A moment hierarchy for spins 1 on a triakis octahedron

All 14 sites have spin s = 1. H = Σ J Sᵢ·Sⱼ over 36 bonds:
J = 1 on the path 1–2–…–13, 1–4, 1–12, 2–4, 2–6, 2–7, 2–8, 2–12, 2–14, 3–6, 4–6, 4–10, 4–12, 4–13, 5–10, 6–8, 6–9, 6–10, 8–10, 8–11, 8–12, 8–14, 10–12, 10–13, 12–14
It has 4,782,969 states and 48 site symmetries. Enclose its ground-state energy E₀.

Bounds are rounded outwards (lower ones down, upper ones up). Gaps and percentages come from the printed bounds.

Luttinger–Tisza. The matrix J has det(x − J) = x⁴(x + 2)⁶(x − 2)³(x − 6). Its lowest eigenvalue is −2 (6-fold), so J + μ ⪰ 0 for μ = 2. Then H + ½Σ μSᵢ² is a sum of squares, and E₀ ≥ −½Σ μ s(s+1) = −½(14×2×2) ≥ −28.000. With s² instead, unentangled states have ⟨H⟩ ≥ −14.000.

Or split H into solvable pieces and their symmetry images, and add up the minima. S(A) sums the spins on the sites A:
  0.5 S₂·S(1,3,7,14) ≥ −0.5×1×(4 + 1) = −2.5 [6 images]
  0.25 S(1,2,4,12)² ≥ 0 [8 images]
Pairs in several pieces get their full J: 2×0.5 = 1 on 1–2, 2–4 (and pairs equivalent by symmetry). Subtract the squares' s(s+1) terms, 8×2 = 16. So E₀ ≥ −6×2.5 − 16 = −31. Luttinger–Tisza's optimum would make 0.5 S₂·S(1,3,7,14) ≈ −2.67, below its minimum.

Matrix-product states of spin 2 keeping 10, 30, 100 and 300 multiplets (6 s) certify E₀ ≤ −19.238, −19.998, −20.227 and −20.264. From below, minimize ⟨H⟩ over moments that obey ⟨O†O⟩ ≥ 0 for O in a growing span of operators, and two commutator conditions that any ground state meets. Quadratics are Sᵢ·Sⱼ, Sᵢ×Sⱼ and the symmetric traceless tensors SᵢᵃSⱼᵇ (also with i = j). Gaps are relative to the best trial energy, −20.264:
  the identity and the 14 spins, which is Luttinger–Tisza with the best μ (7 moments, <0.1 s): E₀ ≥ −28.000, gap 38%
  + quadratics on the 36 bonds (69 moments, 0.1 s): E₀ ≥ −22.057, gap 8.8%
  + quadratics on 87 pairs within distance 2 (145 moments, 0.2 s): E₀ ≥ −21.410, gap 5.7%
  + quadratics on all 91 pairs (145 moments, 0.2 s): E₀ ≥ −21.336, gap 5.3%
  + ⟨[H, Sᵢ·Sⱼ×Sₖ]⟩ = 0 (145 moments, 0.1 s): E₀ ≥ −21.330, gap 5.3%
  + ⟨[O†, [H, O]]⟩ ≥ 0 (145 moments, 0.6 s): E₀ ≥ −21.215, gap 4.7%
  + Sᵢ(Sⱼ·Sₖ) and Sᵢ·Sⱼ×Sₖ on connected sites (1351 moments, 6 s): E₀ ≥ −20.671, gap 2.0%
So −1.4765 ≤ E₀/14 ≤ −1.4474. Entanglement gains at least −14 + 20.264 = 6.264, and the enclosure's width, 0.407, is 6.5% of that.

The quadratics gain 6.664 in reaching −21.336. That bound falls to −22.504 (18% of the gain lost) without Sᵢ·Sⱼ, falls to −25.846 (68% of the gain lost) without Sᵢ×Sⱼ and barely changes without the tensors.

Uncertified mean ⟨Sᵢ·Sⱼ⟩ in the last relaxation (trial state in brackets):
  distance 1: −0.966 (−1.006) on 24 pairs like 1–2, 0.208 (0.323) on 12 pairs like 2–4
  distance 2: 0.693 (0.648) on 12 pairs like 1–3, 0.392 (0.346) on 12 pairs like 1–5, −0.100 (−0.121) on 24 pairs like 1–6, −0.003 (−0.004) on 3 pairs like 2–10
  distance 3: 0.098 (0.059) on 4 pairs like 1–9
The pieces' gap of 53% arises as the trial state's unrounded correlations give 0.5 S₂·S(1,3,7,14) ≈ −2.01 against −2.5 and 0.25 S(1,2,4,12)² ≈ 0.98 against 0.

With ⟨H⟩ at most the trial energy, quadratics and commutators certify that in any ground state ⟨Sᵢ·Sⱼ⟩, averaged over the 12 pairs like 2–4, is in [−0.231, 0.575], which leaves its sign open. Likewise 0.1 ≤ S(S+1) ≤ 22.8, so the total spin is between 1 and 4.